Interstitial ordering on the pyrochlore lattice, with V₁, V₂, V₃, V₃′ and V₄

The infinite pyrochlore lattice has sites (0,0,0), (1,1,0), (1,0,1), (0,1,1), repeated with periods (2,2,0), (2,0,2) and (0,2,2), with metric R² = x² + y² + z². Each site has an occupation n = 0 or 1, and H = Σ V nᵢnⱼ, counting each pair once, with couplings labelled by symmetry class. The particles model guest atoms in the octahedral sites of a spinel framework, ignoring any lower symmetry of the host.

class | R² | example | pairs per site
1 | 2 | (0,0,0) to (1,1,0) | 3
2 | 6 | (0,0,0) to (2,−1,1) | 6
3 | 8 | (0,0,0) to (−2,2,0), no site at its midpoint | 3
3′ | 8 | (0,0,0) to (2,2,0), a site at its midpoint | 3
4 | 10 | (0,0,0) to (−3,1,0) | 6

Bound the least energy per site E₀ at each filling θ from 0 to 1/2, for (V₁, V₂, V₃, V₃′, V₄) = (3, −1, 1, 1, 1), (12, −4, −5, −7, 6) and (8, 1, 2, 1, 1).

With spatial averages θ = ⟨n⟩ and P = ⟨nᵢnⱼ⟩, the energy per site is E = 3V₁P₁ + 6V₂P₂ + 3V₃P₃ + 3V₃′P₃′ + 6V₄P₄. An inequality that holds in every state of a small cluster can be averaged over all the cluster's symmetry images. That makes it a linear constraint on these moments in any configuration, periodic or not. Below, a, b, c, … are the values on a cluster's sites, in order, and brackets give the classes of their pairs. Coexisting domains of two structures attain the chord between their points (θ, E). Kanamori's method proves a chord to be E₀ by writing E minus the chord as a sum of nonnegative terms.

For (3, −1, 1, 1, 1), E = 9P₁ − 6P₂ + 3P₃ + 3P₃′ + 6P₄. A search of periodic cells suggests these structures, with moments (θ, P₁, P₂, P₃, P₃′, P₄):
I: the empty lattice; (0, 0, 0, 0, 0, 0); E = 0
II: particles only at (0,0,0), (2,3,1), (3,1,2), (1,2,3), with periods (4,0,0), (0,4,0), (0,0,4) (16-site cell); (1/4, 0, 1/8, 0, 0, 0); E = −3/4
III: particles only where 2x + y ≡ 0, 3 mod 4 (8-site cell); (1/2, 1/6, 1/3, 1/6, 1/6, 1/6); E = 3/2

On the triangle a (2,1,−1), b (3,−1,0), c (0,0,0) [ab, ac in class 2; bc in 4], the integer N = b+c−a has ⟨N⟩ = θ and ⟨N²⟩ = 3θ − 4P₂ + 2P₄, so N(N−1) ≥ 0 gives L₁ = θ − 2P₂ + P₄ ≥ 0.
Chord I–II is exact, as E + 3θ = 3L₁ + 9P₁ + 3P₃ + 3P₃′ + 3P₄ ≥ 0.
On the regular tetrahedron a (0,0,0), b (2,2,0), c (2,0,2), d (0,2,2) [bc, bd, cd in 3; ab, ac, ad in 3′], N = a+b+c+d has ⟨N⟩ = 4θ and ⟨N²⟩ = 4θ + 6P₃ + 6P₃′, so (N−1)(N−2) ≥ 0 gives L₂ = 1 − 4θ + 3P₃ + 3P₃′ ≥ 0.
On the tetrahedron a (0,0,0), b (−3,1,0), c (−3,0,1), d (0,1,1) [ad, bc in 1; ab, ac, bd, cd in 4], N = a+b+c+d has ⟨N⟩ = 4θ and ⟨N²⟩ = 4θ + 4P₁ + 8P₄, so (N−1)(N−2) ≥ 0 gives L₃ = 1 − 4θ + 2P₁ + 4P₄ ≥ 0.
On the regular tetrahedron a (0,0,0), b (1,1,0), c (1,0,1), d (0,1,1) [all pairs in class 1], N = a+b+c+d has ⟨N⟩ = 4θ and ⟨N²⟩ = 4θ + 12P₁, so (N−1)(N−2) ≥ 0 gives L₄ = 1 − 4θ + 6P₁ ≥ 0.
Chord II–III is exact, as E − (9θ − 3) = 3L₁ + L₂ + (3/4)L₃ + (5/4)L₄ ≥ 0.

So at chemical potential μ the ground state has θ = 1/4 for −3 < μ < 9. A linear program at fixed θ also bounds E₀, starting from the range that the one-site moment leaves each term alone (Fréchet's inequalities). The table gives its bound at the θ of II and III as larger clusters are admitted, and the worst gap there, relative to the 9/4 by which III beats a random arrangement with the same θ, which has E = 15/4.

θ | 1/4 | 1/2 | gap
each term alone (Fréchet) | −3/2 | −3 | 200%
plus L on ≤ 3 sites | −3/4 | −3/2 | 133%
plus L on ≤ 4 sites | −3/4 | 3/2 | 0

For (12, −4, −5, −7, 6), E = 36P₁ − 24P₂ − 15P₃ − 21P₃′ + 36P₄. The candidates are:
I: θ = 0, E = 0
IV: particles only where x + y − z ≡ 2 mod 4 (4-site cell); (1/4, 0, 0, 1/4, 1/4, 0); E = −9
V: particles only where x ≡ 0 mod 2 (4-site cell); (1/2, 1/6, 1/6, 1/2, 1/2, 1/6); E = −10

On (4,0,0), (2,2,0), (1,0,1) [bc in 2; ab in 3; ac in 4], (a−b+c)(a−b+c−1) ≥ 0 gives L₅ = θ − P₂ − P₃ + P₄ ≥ 0.
On (0,0,0), (2,2,0), (2,0,2) [bc in 3; ab, ac in 3′], (b+c−a)(b+c−a−1) ≥ 0 gives L₆ = θ + P₃ − 2P₃′ ≥ 0.
Chord I–IV is exact, as E + 36θ = (51/2)L₅ + (21/2)L₆ + 36P₁ + (3/2)P₂ + (21/2)P₄ ≥ 0.
On (0,0,0), (−2,2,0) [in class 3], L₇ = ⟨b(1−a)⟩ = θ − P₃ ≥ 0.
Chord IV–V is exact, as E − (−4θ − 8) = 3L₃ + 5L₄ + 24L₅ + (21/2)L₆ + (3/2)L₇ ≥ 0.
So θ = 1/4 for −36 < μ < −4. At θ = 1/2 the linear program's bound, with Fréchet's inequalities always kept, drops from −10 to −12 without L₃, −15 without L₄, −14 without L₅ and −23/2 without L₆. No other single L matters there.

For (8, 1, 2, 1, 1), E = 24P₁ + 6P₂ + 6P₃ + 3P₃′ + 6P₄. The candidates are:
I: θ = 0, E = 0
VI: particles only where 3x − z ≡ 0 mod 12 (24-site cell); (1/12, 0, 0, 0, 0, 0); E = 0
VII: particles only at (2,3,−3), (3,1,−2), (0,0,0), (2,3,1), (1,2,3), (0,0,4), (3,1,6), (1,2,7), with periods (4,0,0), (0,4,0), (0,0,12) (48-site cell); (1/6, 0, 1/24, 0, 0, 0); E = 1/4
II: θ = 1/4, E = 3/4
VIII: particles only at (2,2,−4), (0,1,−3), (2,3,−3), (1,3,−2), (3,0,−1), (0,0,0), (2,2,0), (0,1,1), (1,3,2), (3,0,3), (2,1,3), (2,2,4), (0,1,5), (0,2,6), (1,3,6), (3,0,7), with periods (4,0,0), (0,4,0), (0,0,12) (48-site cell); (1/3, 1/18, 11/72, 1/18, 1/18, 1/18); E = 37/12
IX: particles only where 3y + 2z ≡ 0, 3, 4, 7, 8 mod 12 (24-site cell); (5/12, 1/9, 2/9, 1/9, 1/9, 1/9); E = 17/3
III: θ = 1/2, E = 17/2

Chord I–VI is exact, as E = 24P₁ + 6P₂ + 6P₃ + 3P₃′ + 6P₄ ≥ 0.
On a (1,1,0), b (2,2,0), c (1,0,1), d (0,1,1), e (3,2,1), f (2,3,1), g (2,0,2), k (3,1,2), l (0,2,2), m (1,3,2), o (2,1,3), p (1,2,3), add these lines, whose means follow the arrows:
  −(a + b + c + d + e + f + g + k + l + m + o + p) → −12θ
  ab + ac + ad + be + bf + cd + cg + dl + ef + ek + fm + gk + go + ko + lm + lp + mp + op → 18P₁
  ae + af + ag + al + bc + bd + bk + bm + ck + cl + co + dg + dm + dp + eg + em + eo + fk + fl + fp + gp + kp + lo + mo → 24P₂
  ak + am + bg + bl + ce + cp + df + do + ep + fo + gl + km → 12P₃
  ao + ap + bo + bp + cf + cm + de + dk + el + fg + gm + kl → 12P₄
Over 2¹² states the least sum is −1, so L₈ = 1 − 12θ + 18P₁ + 24P₂ + 12P₃ + 12P₄ ≥ 0.
Chord VI–VII is exact, as E − (3θ − 1/4) = (1/4)L₈ + (39/2)P₁ + 3P₃ + 3P₃′ + 3P₄ ≥ 0.
On a (3,−1,0), b (4,0,0), c (1,1,0), d (2,2,0), e (2,−1,1), f (1,0,1), g (4,1,1), k (3,2,1), add:
  −(a + b + c + d + e + f + g + k) → −8θ
  ab + ae + bg + cd + cf + dk + ef + gk → 8P₁
  af + ag + be + bk + ce + ck + df + dg → 8P₂
  ac + bd + eg + fk → 4P₃
  ad + ak + bc + bf + cg + de + ek + fg → 8P₄
Over 2⁸ states the least sum is −1, so L₉ = 1 − 8θ + 8P₁ + 8P₂ + 4P₃ + 8P₄ ≥ 0.
Chord VII–II is exact, as E − (6θ − 3/4) = (3/4)L₉ + 18P₁ + 3P₃ + 3P₃′ ≥ 0.
On the sites of L₉, add:
  −2(a + b + c + d + e + f + g + k) → −16θ
  ab + ae + bg + cd + cf + dk + ef + gk → 8P₁
  af + ag + be + bk + ce + ck + df + dg → 8P₂
  ac + bd + eg + fk → 4P₃
  ad + ak + bc + bf + cg + de + ek + fg → 8P₄
Over 2⁸ states the least sum is −3, so L₁₀ = 3 − 16θ + 8P₁ + 8P₂ + 4P₃ + 8P₄ ≥ 0.
Chord II–VIII is exact, as E − (28θ − 25/4) = L₂ + 3L₄ + (3/4)L₁₀ ≥ 0.
On the sites of L₈, add:
  −4(a + b + c + d + e + f + g + k + l + m + o + p) → −48θ
  ab + ac + ad + be + bf + cd + cg + dl + ef + ek + fm + gk + go + ko + lm + lp + mp + op → 18P₁
  ae + af + ag + al + bc + bd + bk + bm + ck + cl + co + dg + dm + dp + eg + em + eo + fk + fl + fp + gp + kp + lo + mo → 24P₂
  ak + am + bg + bl + ce + cp + df + do + ep + fo + gl + km → 12P₃
  ao + ap + bo + bp + cf + cm + de + dk + el + fg + gm + kl → 12P₄
Over 2¹² states the least sum is −10, so L₁₁ = 5 − 24θ + 9P₁ + 12P₂ + 6P₃ + 6P₄ ≥ 0.
Chord VIII–IX is exact, as E − (31θ − 29/4) = L₂ + (3/4)L₃ + 3L₄ + (1/2)L₁₁ ≥ 0.
On the rectangle a (2,−2,0), b (3,−1,0), c (0,0,0), d (1,1,0) [ab, cd in 1; ac, bd in 3; ad, bc in 4], N = a+b+c+d has ⟨N⟩ = 4θ and ⟨N²⟩ = 4θ + 4P₁ + 4P₃ + 4P₄, so (N−1)(N−2) ≥ 0 gives L₁₂ = 1 − 4θ + 2P₁ + 2P₃ + 2P₄ ≥ 0.
On a (2,1,−1), b (0,0,0), c (1,1,0), d (2,2,0), e (2,−1,1), f (1,0,1), g (0,1,1), k (2,0,2), add:
  −3(a + b + c + d + e + f + g + k) → −24θ
  ac + ad + bc + bf + bg + cd + cf + cg + ef + ek + fg + fk → 12P₁
  ab + af + be + ce + ck + df + dg + gk → 8P₂
  ae + dk → 2P₃
  ag + bd + bk + eg → 4P₃′
  ak + de → 2P₄
Over 2⁸ states the least sum is −6, so L₁₃ = 3 − 12θ + 6P₁ + 4P₂ + P₃ + 2P₃′ + P₄ ≥ 0.
Chord IX–III is exact, as E − (34θ − 17/2) = (7/4)L₄ + (9/4)L₁₂ + (3/2)L₁₃ ≥ 0.
So θ = 1/12 for 0 < μ < 3, θ = 1/6 for 3 < μ < 6, θ = 1/4 for 6 < μ < 28, θ = 1/3 for 28 < μ < 31 and θ = 5/12 for 31 < μ < 34. At θ = 1/2 the linear program's bound drops from 17/2 to 41/6 without L₄, 33/4 without L₁₂ and 33/4 without L₁₃. No other single L matters there.

The searches whose results were kept took 1 s, with candidate clusters and inequalities already listed.